Bosons with three-body repulsion on the stacked triangular lattice at fixed chemical potential: moment bootstrap

Each site of the infinite stacked triangular lattice (triangular layers directly above one another) holds any number of bosons, n = b†b. A site has 6 in-plane bonds and 2 interlayer bonds.
H = −Σ_in-plane (b_i†b_j + h.c.) − ¼ Σ_interlayer (b_i†b_j + h.c.) + 30 Σ n_i(n_i − 1) + 10 Σ n_i(n_i − 1)(n_i − 2) − 24 Σ n_i.
Bound e, the lowest energy per site over all particle numbers.

Bounds and proved ranges are rounded outwards (lower ends down, upper ends up). Gaps come from the rounded bounds.

For a first lower bound, dropping (b_i − b_j)†(b_i − b_j) ≥ 0 from every bond leaves 30n(n − 1) + 10n(n − 1)(n − 2) − (61/2)n on each site. For n = 0, 1, 2, … this convex function starts 0, −61/2, −1, 297/2, so e ≥ −61/2.

Trial states give the upper bounds −24 from mean-field theory, which has n = 1; −24.088 from a product of clusters of 4 sites. A pair gas starts from n = 1 everywhere, with energy −24. Exciting a bond to the normalized first-order correction to its two sites costs Δ = 60, with matrix element τ = 2 and 1/2 on in-plane and interlayer bonds. Let ψ be the square root of a distribution that excites disjoint bonds with weight y² each, y = 0.033 and 0.0082. As ψ ≥ 0 and no off-diagonal element of H is positive, other hops can be dropped, and a bond that is excited with probability w adds at most w(Δ − 2τ/y). The monomer–dimer recursion gives w ≥ 0.001075 and 0.00006636. With 3 and 1 bonds per site that adds at most −0.201, so e ≤ −24.201.

The bootstrap works with the moments of a large periodic lattice's ground state, which stays a ground state when averaged over the space group, complex conjugation and the global phase. Let 1 be a neighbour of site 0 across an in-plane bond and 2 be a neighbour across an interlayer bond, and average over the choices. Then
e = −24⟨n⟩ + 30⟨b†²b²⟩ + 10⟨b†³b³⟩ − 6⟨b₀†b₁⟩ − ½⟨b₀†b₂⟩.
Minimizing this under constraints that the ground state obeys gives a lower bound. For any operators O, the matrix ⟨O†O′⟩ is positive (positivity), and ⟨[H, O]⟩ = 0 (stationarity). As no O can lower the energy, the matrix G(O, O′) = ½⟨O†[H, O′] + O′†[H, O]⟩ is positive too (stability). For example,
G(b, b) = 24⟨n⟩ − 60⟨b†²b²⟩ − 30⟨b†³b³⟩ + 6⟨b₀†b₁⟩ + ½⟨b₀†b₂⟩
G(b†, b†) = −24 + 96⟨n⟩ + 150⟨b†²b²⟩ + 30⟨b†³b³⟩ − 6⟨b₀†b₁⟩ − ½⟨b₀†b₂⟩
G(n, n) = 6⟨b₀†b₁⟩ + ½⟨b₀†b₂⟩
G(b², b²) = −12⟨b†²b²⟩ − 180⟨b†³b³⟩ − 60⟨b†⁴b⁴⟩ + 12⟨b₀†²b₀b₁⟩ + ⟨b₀†²b₀b₂⟩
G(b†b², b†b²) = −36⟨b†²b²⟩ − 276⟨b†³b³⟩ − 210⟨b†⁴b⁴⟩ − 30⟨b†⁵b⁵⟩ + 12⟨b₀†²b₀b₁⟩ + ⟨b₀†²b₀b₂⟩ + 6⟨b₀†³b₀²b₁⟩ + ½⟨b₀†³b₀²b₂⟩
G(b†², b†²) = 24 + 1128⟨n⟩ + 1812⟨b†²b²⟩ + 660⟨b†³b³⟩ + 60⟨b†⁴b⁴⟩ − 24⟨b₀†b₁⟩ − 2⟨b₀†b₂⟩ − 12⟨b₀†²b₀b₁⟩ − ⟨b₀†²b₀b₂⟩
G(b, b†b²) = −36⟨b†²b²⟩ − 120⟨b†³b³⟩ − 30⟨b†⁴b⁴⟩ + 6⟨b₀†²b₀b₁⟩ + ½⟨b₀†²b₀b₂⟩

The first rung is positivity for the operators 1, b₀², b₀³, and b, b† and n on site 0 and its 8 neighbours. Later rungs add stationarity and stability, which grow with the moments in use, and these groups of operators with their adjoints (not counting any that the first rung has):
hops (16 operators): b_i†b_j, n_j on bonds at site 0
cubics (82 operators): b_i, n_i b_i, n_i b_j, b_i†b_j² on the hops' bonds
pairs (33 operators): b_i², b_i b_j there
quartics (49 operators): b_i†²b_i², b_i†²b_i b_j, n_i n_j there
integers: ⟨O†(n₀ − m)(n₀ − m − 1)O′⟩ is positive, for m = 0…3 and O of degree 2 or less
Each dual certificate is checked in interval arithmetic. Its residual is controlled by a priori bounds ⟨b†ᵏbᵏ⟩ ≤ 1.6, 0.77, 0.15, 0.054, … for k = 1, 2, …, which follow from G(bᵏ, bᵏ) ≥ 0.

Each row keeps the earlier constraints. Where there was a choice, the first column shows the gap that each candidate would leave, and the best was taken. Gaps to −24.201 are relative to the size of the best trial state's retained hopping energy, which is 0.399.
gap if added | added | moments | largest matrix | e ≥ | gap | seconds (other candidates excluded)
– | first rung | 15 | 10 | −30.503 | 1579% | 0.04
– | stationarity and stability | 33 | 10 | −30.503 | 1579% | 0.04
hops 286%, cubics 77%, pairs 1579%, quartics 1084%, integers 1577% | cubics | 134 | 50 | −24.510 | 77% | 0.2
hops 26%, pairs 77%, quartics 32%, integers 34% | hops | 241 | 50 | −24.303 | 26% | 0.3
pairs 25%, quartics 23%, integers 24% | quartics | 450 | 75 | −24.292 | 23% | 1
pairs 23%, integers 23% | integers | 450 | 75 | −24.291 | 23% | 1
– | pairs | 527 | 75 | −24.291 | 23% | 2
The last rung has 22 stationarity equations. Its gap is 31% without cubics, 26% without hops, 24% without quartics, 24% without stability and still 23% without any one of integers, pairs or stationarity.

Some optimal moments of the first and last rungs follow. They are uncertified, and quantities at an optimum use their unrounded values. Extremizing a moment on the last rung, with the energy held below the best trial state's, proves a range for it. A dash marks a first-rung moment that isn't in e.
moment | first rung | last rung | proved range
⟨n⟩ | 1.008 | 1.000 | 0.992 to 1.006
⟨b†²b²⟩ | 0.008 | 0.014 | 0.005 to 0.029
⟨b₀†b₁⟩ | 1.01 | 0.11 | 0.05 to 0.17
⟨b₀†b₂⟩ | 1.01 | 0.05 | −0.07 to 0.14
⟨n₀n₁⟩ | – | 0.997 | 0.980 to 1.010
⟨b†³b³⟩ | 0.0000 | 0.0000004 | −0.0001 to 0.0030
The bounds leave open whether the density is exactly 1. In all, −24.291 ≤ e ≤ −24.201. Fitted to the last rung's moments, the operator A ≈ b₀ − 20.1n₀b₀ + 2.64 Σ_in-plane b_j + 1.43 Σ_interlayer b_j − 0.79n₀ Σ_in-plane b_j − 0.61n₀ Σ_interlayer b_j − 6.83 Σ_in-plane n_j b_j + 1.04 Σ_interlayer n_j b_j has ⟨A†A⟩ = 0.000092 before rounding, against 1.0 for its first term alone, so its square is a nearly tight constraint.

With stationarity, stability, cubics, hops and quartics added, at other chemical potentials:
coefficient of Σ n | e ≥ | trial state's e | ⟨n⟩
6 | −0.056 | −0.012 | 0.02 to 0.18
−9 | −9.40 | −9.20 | 0.87 to 1.01
−39 | −39.35 | −39.20 | 0.995 to 1.087
−54 | −58.26 | −55.37 | 1.06 to 1.75